A ferromagnet with one antiferromagnetic bond on a wheel with five spokes

For spins ½, Dᵢⱼ = 1/4 − Sᵢ·Sⱼ projects a pair on its singlet. Up to which K is the polarized state, of energy 0, a ground state?
  (a) H = 3D₁₂ + 3D₁₅ + 4D₁₆ + 3D₂₃ + 3D₃₄ + 4D₃₆ + 3D₄₅ + 4D₄₆ + 4D₅₆ − K·D₂₆
  (b) H = D₁₂ + D₁₅ + D₂₃ + D₂₆ + D₃₄ + D₃₆ + D₄₅ + D₄₆ + D₅₆ − K·D₁₆
  (c) H = D₁₅ + D₁₆ + D₂₃ + D₂₆ + D₃₄ + D₃₆ + D₄₅ + D₄₆ + D₅₆ − K·D₁₂
  (d) H = D₁₂ + D₁₅ + 3D₁₆ + D₂₃ + 3D₂₆ + 3D₃₆ + D₄₅ + 3D₄₆ + 3D₅₆ − K·D₃₄

Bounds are rounded outwards (lower ones down, upper ones up).

(a) By the octopus inequality of Caputo, Liggett and Richthammer, a star of positive couplings obeys Σᵢ JᵢDₖᵢ ≥ Σ JᵢJⱼDᵢⱼ/ΣJ, summed over the pairs of its ends, just as a star of conductances equals a mesh. Remove sites 1, 3, 4 and 5 in turn:
  3D₁₂ + 3D₁₅ + 4D₁₆ ≥ (9/10)D₂₅ + (6/5)D₂₆ + (6/5)D₅₆, making (26/5)D₅₆
  3D₂₃ + 3D₃₄ + 4D₃₆ ≥ (9/10)D₂₄ + (6/5)D₂₆ + (6/5)D₄₆, making (12/5)D₂₆ and (26/5)D₄₆
  (9/10)D₂₄ + 3D₄₅ + (26/5)D₄₆ ≥ (27/91)D₂₅ + (18/35)D₂₆ + (12/7)D₅₆, making (1089/910)D₂₅, (102/35)D₂₆ and (242/35)D₅₆
  (1089/910)D₂₅ + (242/35)D₅₆ ≥ (2178/2135)D₂₆, making (240/61)D₂₆
So H ≥ (240/61 − K)D₂₆, whatever the number of flipped spins.

One flipped spin with amplitudes cᵢ has 2⟨ψ|Dᵢⱼ|ψ⟩ = (cᵢ − cⱼ)². Take the network's voltages, in reverse order: c₂ = 61, c₆ = 0,
  c₅ = (52c₆ + 9c₂)/61 = 9
  c₄ = (30c₅ + 52c₆ + 9c₂)/91 = 9
  c₃ = (3c₂ + 3c₄ + 4c₆)/10 = 21
  c₁ = (3c₂ + 3c₅ + 4c₆)/10 = 21
Then 2⟨ψ|H|ψ⟩ = 3·40² + 3·12² + 4·21² + 3·40² + 3·12² + 4·21² + 4·9² + 4·9² − 61²K = 14640 − 3721K. The threshold is exactly K = 240/61 ≈ 3.9344.

Subtracting the mean of c leaves this unchanged, and makes the squared norm 4765 − 121²/6 = 13949/6. At K = 4, then, the ground-state energy is at least 240/61 − 4 = −4/61 ≥ −0.0656 and at most (14640 − 14884)/(2·(13949/6)) ≤ −0.0524. Numerically (uncertified) it is −0.053.

(b) Remove sites 2, 3, 4 and 5 in turn:
  D₁₂ + D₂₃ + D₂₆ ≥ (1/3)D₁₃ + (1/3)D₁₆ + (1/3)D₃₆, making (4/3)D₃₆
  (1/3)D₁₃ + D₃₄ + (4/3)D₃₆ ≥ (1/8)D₁₄ + (1/6)D₁₆ + (1/2)D₄₆, making (1/2)D₁₆ and (3/2)D₄₆
  (1/8)D₁₄ + D₄₅ + (3/2)D₄₆ ≥ (1/21)D₁₅ + (1/14)D₁₆ + (4/7)D₅₆, making (22/21)D₁₅, (4/7)D₁₆ and (11/7)D₅₆
  (22/21)D₁₅ + (11/7)D₅₆ ≥ (22/35)D₁₆, making (6/5)D₁₆
So H ≥ (6/5 − K)D₁₆.

The voltages are c₁ = 5, c₆ = 0,
  c₅ = (2c₁ + 3c₆)/5 = 2
  c₄ = (8c₅ + 12c₆ + c₁)/21 = 1
  c₃ = (3c₄ + 4c₆ + c₁)/8 = 1
  c₂ = (c₁ + c₃ + c₆)/3 = 2
Then 2⟨ψ|H|ψ⟩ = 3² + 3² + 1² + 2² + 1² + 1² + 1² + 2² − 5²K = 30 − 25K. The threshold is exactly K = 6/5 = 1.2.

The squared norm becomes 35 − 11²/6 = 89/6. At K = 2, then, the ground-state energy is at least 6/5 − 2 = −4/5 = −0.8 and at most (30 − 50)/(2·(89/6)) = −60/89 ≤ −0.6741. Numerically it is −0.709.

(c) Remove sites 3, 4, 5 and 6 in turn:
  D₂₃ + D₃₄ + D₃₆ ≥ (1/3)D₂₄ + (1/3)D₂₆ + (1/3)D₄₆, making (4/3)D₂₆ and (4/3)D₄₆
  (1/3)D₂₄ + D₄₅ + (4/3)D₄₆ ≥ (1/8)D₂₅ + (1/6)D₂₆ + (1/2)D₅₆, making (3/2)D₂₆ and (3/2)D₅₆
  D₁₅ + (1/8)D₂₅ + (3/2)D₅₆ ≥ (1/21)D₁₂ + (4/7)D₁₆ + (1/14)D₂₆, making (11/7)D₁₆ and (11/7)D₂₆
  (11/7)D₁₆ + (11/7)D₂₆ ≥ (11/14)D₁₂, making (5/6)D₁₂
So H ≥ (5/6 − K)D₁₂.

The voltages are c₁ = 6, c₂ = 0,
  c₆ = (c₁ + c₂)/2 = 3
  c₅ = (8c₁ + 12c₆ + c₂)/21 = 4
  c₄ = (3c₅ + 4c₆ + c₂)/8 = 3
  c₃ = (c₂ + c₄ + c₆)/3 = 2
Then 2⟨ψ|H|ψ⟩ = 2² + 3² + 2² + 3² + 1² + 1² + 1² + 1² − 6²K = 30 − 36K. The threshold is exactly K = 5/6 ≈ 0.8333.

The squared norm becomes 74 − 18²/6 = 20. At K = 1, then, the ground-state energy is at least 5/6 − 1 = −1/6 ≥ −0.1667 and at most (30 − 36)/(2·20) = −0.15. Numerically it is −0.151.

(d) Remove sites 1, 2, 5 and 6 in turn:
  D₁₂ + D₁₅ + 3D₁₆ ≥ (1/5)D₂₅ + (3/5)D₂₆ + (3/5)D₅₆, making (18/5)D₂₆ and (18/5)D₅₆
  D₂₃ + (1/5)D₂₅ + (18/5)D₂₆ ≥ (1/24)D₃₅ + (3/4)D₃₆ + (3/20)D₅₆, making (15/4)D₃₆ and (15/4)D₅₆
  (1/24)D₃₅ + D₄₅ + (15/4)D₅₆ ≥ (1/115)D₃₄ + (3/92)D₃₆ + (18/23)D₄₆, making (87/23)D₃₆ and (87/23)D₄₆
  (87/23)D₃₆ + (87/23)D₄₆ ≥ (87/46)D₃₄, making (19/10)D₃₄
So H ≥ (19/10 − K)D₃₄.

The voltages are c₃ = 10, c₄ = 0,
  c₆ = (c₃ + c₄)/2 = 5
  c₅ = (24c₄ + 90c₆ + c₃)/115 = 4
  c₂ = (5c₃ + 18c₆ + c₅)/24 = 6
  c₁ = (c₂ + c₅ + 3c₆)/5 = 5
Then 2⟨ψ|H|ψ⟩ = 1² + 1² + 4² + 3·1² + 3·5² + 4² + 3·5² + 3·1² − 10²K = 190 − 100K. The threshold is exactly K = 19/10 = 1.9.

The squared norm becomes 202 − 30²/6 = 52. At K = 2, then, the ground-state energy is at least 19/10 − 2 = −1/10 = −0.1 and at most (190 − 200)/(2·52) = −5/52 ≤ −0.0961. Numerically it is −0.0963.